Chiral Rabi model with a Stark term and a Kerr term: bounds on ⟨a†a⟩

A doublet (σz = ±1, σ₊ = σ₋† = |↑⟩⟨↓|) couples to untruncated oscillators a and b. In units of a's quantum,
H = a†a + 2b†b + 0.5σz + 0.25σz a†a + 0.25a†²a² + 1.5(aσ₊ + a†σ₋) + 1.5(b†σ₊ + bσ₋).
Enclose ⟨a†a⟩ in the lowest of the states that H connects to |0,0,↓⟩ (no quanta in a, none in b).

Bounds are rounded outwards (lower ones down, upper ones up), and pivots are rounded down. Widths come from the printed numbers.

aσ₊ annihilates |0,0,↓⟩, and b†σ₊ and a†σ₋ alternately generate |0,0,↓⟩, |0,1,↑⟩, |1,1,↓⟩, |1,2,↑⟩, |2,2,↓⟩, …. In this chain d(n) = ⟨n|H|n⟩ and β(n) = ⟨n−1|H|n⟩², counting sites from 0.
|j,j,↓⟩: d(2j) = j + 2j − 0.5 − 0.25j + 0.25j(j−1) = 0.25j² + 2.5j − 0.5, β(2j) = 2.25j.
|j,j+1,↑⟩: d(2j+1) = j + 2(j+1) + 0.5 + 0.25j + 0.25j(j−1) = 0.25j² + 3j + 2.5, β(2j+1) = 2.25(j+1).
Thus d = −0.5, 2.5, 2.25, 5.75, 5.5, 9.5, 9.25, 13.75, … and β = 0, 2.25, 2.25, 4.5, 4.5, 6.75, 6.75, 9, ….

The lowest state is a trial state for H + εa†a, whose lowest level therefore obeys E(ε) ≤ E(0) + ε⟨a†a⟩. So E(0) is needed from above, and E(±ε) from below. The state ψ = (100, −51, 27, −9, 3, −1) has Σψ² = 13421 and Σdψ² = −5000 + 6502.5 + 1640.25 + 465.75 + 49.5 + 9.5 = 3667.5, and the links subtract 2(5100√2.25 + 1377√2.25 + 243√4.5 + 27√4.5 + 3√6.75) ≥ 20592.1, so ⟨H⟩ ≤ (3667.5 − 20592.1)/13421 ≤ −1.261. Its own value of a†a, (729 + 81 + 18 + 2)/13421 ≈ 0.0618, is no bound.

For ε = 0.05, d(2j) = 0.25j² + 2.55j − 0.5 and d(2j+1) = 0.25j² + 3.05j + 2.5. For any weight q > 0, a link can lower the energy by at most qψ(n)² + (β/q)ψ(n−1)², by a completed square. So H ≥ diag R, with R(n) = d(n) − q(n) − β(n+1)/q(n+1) and q(0) = 0. The weights q(2j) = 3j and q(2j+1) = 3(j+1) give
R(2j) = 0.25j² + 2.55j − 0.5 − 3j − 0.75 = 0.25j² − 0.45j − 1.25,
R(2j+1) = 0.25j² + 3.05j + 2.5 − 3(j+1) − 0.75 = 0.25j² + 0.05j − 1.25.
Beyond site 5, R(n) ≥ R(6) = −0.35 ≥ x = −1.2582, so there the pivots of H − x, eliminated inwards by p(n) = d(n) − x − β(n+1)/p(n+1), are at least q(n). From q(6) = 9, rounding down:
p(5): 10.8582 − 6.75/9 → 10.1082
p(4): 6.8582 − 6.75/10.1082 → 6.1904
p(3): 7.0582 − 4.5/6.1904 → 6.3312
p(2): 3.5582 − 4.5/6.3312 → 2.8474
p(1): 3.7582 − 2.25/2.8474 → 2.968
p(0): 0.7582 − 2.25/2.968 → 0.0001
All are positive, so E(0.05) ≥ −1.2582.

For ε = −0.05, d(2j) = 0.25j² + 2.45j − 0.5 and d(2j+1) = 0.25j² + 2.95j + 2.5. The same q gives R(2j) = 0.25j² − 0.55j − 1.25 and R(2j+1) = 0.25j² − 0.05j − 1.25. Beyond site 5, R(n) ≥ R(6) = −0.65 ≥ x = −1.2646, and from q(6) = 9:
p(5): 10.6646 − 6.75/9 → 9.9146
p(4): 6.6646 − 6.75/9.9146 → 5.9837
p(3): 6.9646 − 4.5/5.9837 → 6.2125
p(2): 3.4646 − 4.5/6.2125 → 2.7402
p(1): 3.7646 − 2.25/2.7402 → 2.9434
p(0): 0.7646 − 2.25/2.9434 → 0.0001
So E(−0.05) ≥ −1.2646.

Hence ⟨a†a⟩ ≥ (−1.2582 + 1.261)/0.05 = 0.056 and ⟨a†a⟩ ≤ (−1.261 + 1.2646)/0.05 = 0.072. With more digits in the energies, and ⟨a†a⟩ ≈ 0.0633 as the scale:
last site kept | ε | lower | upper | width/⟨a†a⟩
2 | ±0.1 | −0.28 | 2.21 | 39
2 | ±0.01 | −3.28 | 4.03 | 115
2 | ±0.001 | −33.3 | 33.4 | 1054
5 | ±0.1 | 0.0602 | 0.0667 | 0.10
5 | ±0.01 | 0.0594 | 0.0672 | 0.12
5 | ±0.001 | 0.027 | 0.100 | 1.2
9 | ±0.1 | 0.0605 | 0.0664 | 0.093
9 | ±0.01 | 0.06303 | 0.06362 | 0.0093
9 | ±0.001 | 0.063293 | 0.063352 | 9.3e-4

The curvature −E″(0) ≈ 0.057 adds about 0.057|ε| to the width at small ε, while errors in the energies are divided by |ε|. From the row with last site 9 and ε = ±0.001, 0.063293 ≤ ⟨a†a⟩ ≤ 0.063352.